The bottom of a frustrated band on an infinite decorated chain of four sites per cell

The operator cᵢ† puts a particle on site i. H is the sum of h over all shifts of the site numbers by multiples of 4. Enclose the lowest one-particle energy E₀ for
  (a) h = (−c₁†c₃ − 2c₂†c₃ + c₂†c₅ + c₃†c₄ − 2c₃†c₇ − c₄†c₈ + h.c.) + 2c₁†c₁ + 2c₃†c₃ + c₄†c₄
  (b) h = (c₁†c₃ + 2c₂†c₃ − c₂†c₅ + c₃†c₄ − c₃†c₇ + 2c₄†c₈ + h.c.) − c₁†c₁ − c₃†c₃
  (c) h = (2c₁†c₃ + c₂†c₃ − c₂†c₅ − c₃†c₄ − c₃†c₇ + 2c₄†c₈ + h.c.) − c₂†c₂ + 2c₃†c₃ + 2c₄†c₄
  (d) h = (2c₁†c₃ + c₂†c₃ + c₂†c₅ + c₃†c₄ − c₃†c₇ − c₄†c₈ + h.c.) + c₁†c₁ + c₃†c₃ + c₄†c₄

Bounds are rounded outwards (lower ones down, upper ones up). Percentages come from the rounded numbers as printed.

(a) For amplitudes that gain a phase z = exp(ik) per cell, H becomes
  [2, z⁻¹, −1, 0]
  [z, 0, −2, 0]
  [−1, −2, 2 − 2z − 2z⁻¹, 1]
  [0, 0, 1, 1 − z − z⁻¹]
Making every hopping negative can only lower E₀, as replacing ψ by |ψ| shows. The least ratio Hψ/ψ of any positive ψ is then a lower bound (Barta). With all hoppings negative and z = 1, (1, 2, 3, 1) goes to (−3, −7, −12, −4), so E₀ ≥ −4.

With the true signs, and x = cos k in [−1, 1], the leading minors of H + 3.6 are
  5.6
  19.16
  −72.64x + 81.296 ≥ 8.656, least at x = 1
  145.28x² − 496.736x + 354.8016 ≥ 3.3456, least at x = 1
The last is never negative and the others are positive, so by Sylvester's criterion E₀ ≥ −3.6. But det(H + 3.5) = 138x² − 460.25x + 318.6875 is −3.5625 at x = 1, so a level lies below −3.5.

Hence −3.6 ≤ E₀ ≤ −3.5, a gap of 2.1% of the upper bound's depth below the spectrum's mean (at 5/4). Numerically (uncertified) E₀ ≈ −3.5535, so the upper bound has 54% of the slack.

(b) Now H(z) is
  [−1, −z⁻¹, 1, 0]
  [−z, 0, 2, 0]
  [1, 2, −1 − z − z⁻¹, 1]
  [0, 0, 1, 2z + 2z⁻¹]
With all hoppings negative and z = 1, (3, 4, 8, 7) goes to (−15, −19, −42, −36), so E₀ ≥ −21/4 = −5.25.

With the true signs, the leading minors of H + 4.6 are
  3.6
  15.56
  −35.12x + 37.016 ≥ 1.896, least at x = 1
  −140.48x² − 13.488x + 154.7136 ≥ 0.7456, least at x = 1
So E₀ ≥ −4.6. But det(H + 4.5) = −134x² − 18.25x + 134.3125 is −17.9375 at x = 1, so a level lies below −4.5.

Hence −4.6 ≤ E₀ ≤ −4.5, a gap of 2.5% of the upper bound's depth below the spectrum's mean (at −1/2). Numerically E₀ ≈ −4.5962, so the upper bound has 96% of the slack.

(c) Now H(z) is
  [0, −z⁻¹, 2, 0]
  [−z, −1, 1, 0]
  [2, 1, 2 − z − z⁻¹, −1]
  [0, 0, −1, 2 + 2z + 2z⁻¹]
With all hoppings negative and z = 1, (7, 7, 8, 6) goes to (−23, −22, −27, −20), so E₀ ≥ −27/8 ≥ −3.38.

With the true signs, the leading minors of H + 3.1 are
  3.1
  5.51
  −15.02x + 16.601 ≥ 1.581, least at x = 1
  −60.08x² − 10.198x + 79.1551 ≥ 8.8771, least at x = 1
So E₀ ≥ −3.1. But det(H + 3) = −56x² − 14x + 65 is −5 at x = 1, so a level lies below −3.

Hence −3.1 ≤ E₀ ≤ −3, a gap of 2.7% of the upper bound's depth below the spectrum's mean (at 3/4). Numerically E₀ ≈ −3.0375, so the lower bound has 63% of the slack.

(d) Now H(z) is
  [1, z⁻¹, 2, 0]
  [z, 0, 1, 0]
  [2, 1, 1 − z − z⁻¹, 1]
  [0, 0, 1, 1 − z − z⁻¹]
With all hoppings negative and z = 1, (5, 4, 8, 4) goes to (−15, −13, −26, −12), so E₀ ≥ −13/4 = −3.25.

With the true signs, the leading minors of H + 2.8 are
  3.8
  9.64
  −15.28x + 21.632 ≥ 6.352, least at x = 1
  30.56x² − 101.328x + 72.5616 ≥ 1.7936, least at x = 1
So E₀ ≥ −2.8. But det(H + 2.7) = 27.96x² − 89.252x + 60.4331 is −0.8589 at x = 1, so a level lies below −2.7.

Hence −2.8 ≤ E₀ ≤ −2.7, a gap of 2.9% of the upper bound's depth below the spectrum's mean (at 3/4). Numerically E₀ ≈ −2.7349, so the lower bound has 65% of the slack.